Rydberg blockade on a 10-site patch of the honeycomb lattice, at detuning Δ = 1.5

10 atoms sit on a triangular grid of spacing 1 (dots are empty):
 1   .   .   .
   2   3   .   4
 .   .   5   6
   7   8   .   9
10   .   .   .
A radius of 2.3 blockades 24 pairs: 1–2, 1–3, 2–3, 2–5, 2–7, 2–8, 3–4, 3–5, 3–6, 3–7, 3–8, 4–5, 4–6, 4–9, 5–6, 5–7, 5–8, 5–9, 6–8, 6–9, 7–8, 7–10, 8–9, 8–10. No such pair may be doubly excited. In units of half the Rabi frequency, H = −Σ σˣᵢ − Δk on the allowed configurations, where k counts excited atoms and Δ = 1.5. Bound the lowest energy E₀.

Bounds, including those on Hψ/ψ, ⟨k⟩ and the cliques' levels, are rounded outwards (lower ones down, upper ones up). Widths come from the printed bounds.

Keeping the blockade only inside the cliques {1,2,3}, {4,5,6,9}, {7,8,10} enlarges the space, which can only lower the energy. Each clique is then a superatom whose drive grows as √size, with lowest level −(1.5 + √(2.25 + 4×4))/2 > −2.887 and −(1.5 + √(2.25 + 4×3))/2 > −2.638, so E₀ ≥ −2.887 − 2×2.638 = −8.163.

Off-diagonal elements are ≤ 0, so E₀ ≥ min Hψ/ψ for any ψ > 0 (Barta). The N(k) configurations with k excitations leave at most F(k) atoms free to be excited. Take ψ = 0.75ᵏ. Then Hψ/ψ (last column) is lowest for an excited set that leaves the most free:
k | N | such a set | its free atoms | F | −k/0.75 − 1.5k − 0.75F ≥
0 | 1 | {} | {1…10} | 10 | −7.5
1 | 10 | {1} | {4…10} | 7 | −8.09
2 | 21 | {1,10} | {4,5,6,9} | 4 | −8.67
3 | 12 | {1,4,7} | {} | 0 | −8.5
So this ψ gives E₀ ≥ −8.67. From above, ψ = 1.1ᵏ weights the rows by N×1.21ᵏ ≈ 1, 12.1, 30.7, 21.3. The unrounded weights give ⟨k⟩ ≥ 2.1099, so E₀ ≤ −(1.5 + 2/1.1)⟨k⟩ ≤ −7.00.

Now let ψ be any function of k. Barta gives E₀ ≥ −8.46 if every ratio r(k) = ψ(k+1)/ψ(k) has F(k)r(k) ≤ 8.46 − 1.5k − k/r(k−1). Rounding each down:
  r(0) = 8.46/10 → 0.846
  r(1) = (8.46 − 1.5 − 1/0.846)/7 → 0.825
  r(2) = (8.46 − 3 − 2/0.825)/4 → 0.758
and finally 8.46 − 4.5 − 3/0.758 ≈ 0.0022 ≥ 0. This is a tridiagonal eigenproblem with squared off-diagonals (k+1)F(k) = 10, 14, 12. Rayleigh's upper bound replaces F(k) by its mean (k+1)N(k+1)/N(k), giving 10, 2²×21/10 ≈ 8.40, 3²×12/21 ≈ 5.14.

Or each excited atom brings its own factor:
atoms | neighbours | factor | true occupation ≈
1, 10 | 1: {2,3} | 1.14 | 0.56
4, 9 | 4: {3,5,6,9} | 0.81 | 0.22
2, 7 | 2: {1,3,5,7,8} | 0.7 | 0.13
6 | 6: {3,4,5,8,9} | 0.81 | 0.16
3, 8 | 3: {1,2,4…8} | 0.7 | 0.03
5 | 5: {2,3,4,6,7,8,9} | 0.56 | 0.06
Of the 44 configurations, none is worse than the first of these three:
  none excited, all free: −2×1.14 − 4×0.7 − 3×0.81 − 0.56 ≥ −8.070
  {1,4,8} excited, none free: −4.5 − 1/1.14 − 1/0.81 − 1/0.7 ≥ −8.041
  {1,6,7} excited, none free: −4.5 − 1/1.14 − 1/0.81 − 1/0.7 ≥ −8.041
So E₀ ≥ −8.070, against −8.67 with one factor.

Barta's and Rayleigh's bounds, each optimized separately, with parameters counted after symmetry and widths relative to the 2.9038 that driving provably gains below −4.5:
  ψ(k), from the two tridiagonal eigenvalues (3 parameters): [−8.4571, −7.0499], 48%
  a factor per excited atom (6 parameters): [−8.0494, −7.3663], 24%
  × a function of k (8 parameters): [−7.7953, −7.3699], 15%
  × a factor per free atom (12 parameters): [−7.4851, −7.4023], 2.9%
  × pair factors at distance 2 in the blockade graph (18 parameters): [−7.4271, −7.4034], 0.82%
  eigenvector (all 44 configurations): [−7.4039, −7.4038]

Eigenvectors also give E₀ ≥ −6.8891 at Δ = 1.25 and −7.9442 at 1.75. By concavity in Δ, the ground state's ⟨k⟩ lies between 4(7.4038 − 6.8891) = 2.0588 and 4(7.9442 − 7.4038) = 2.1616. So a measurement finds one of the 12 maximum independent sets with probability ≥ ⟨k⟩ − 2 ≥ 0.0588 (numerically 0.35).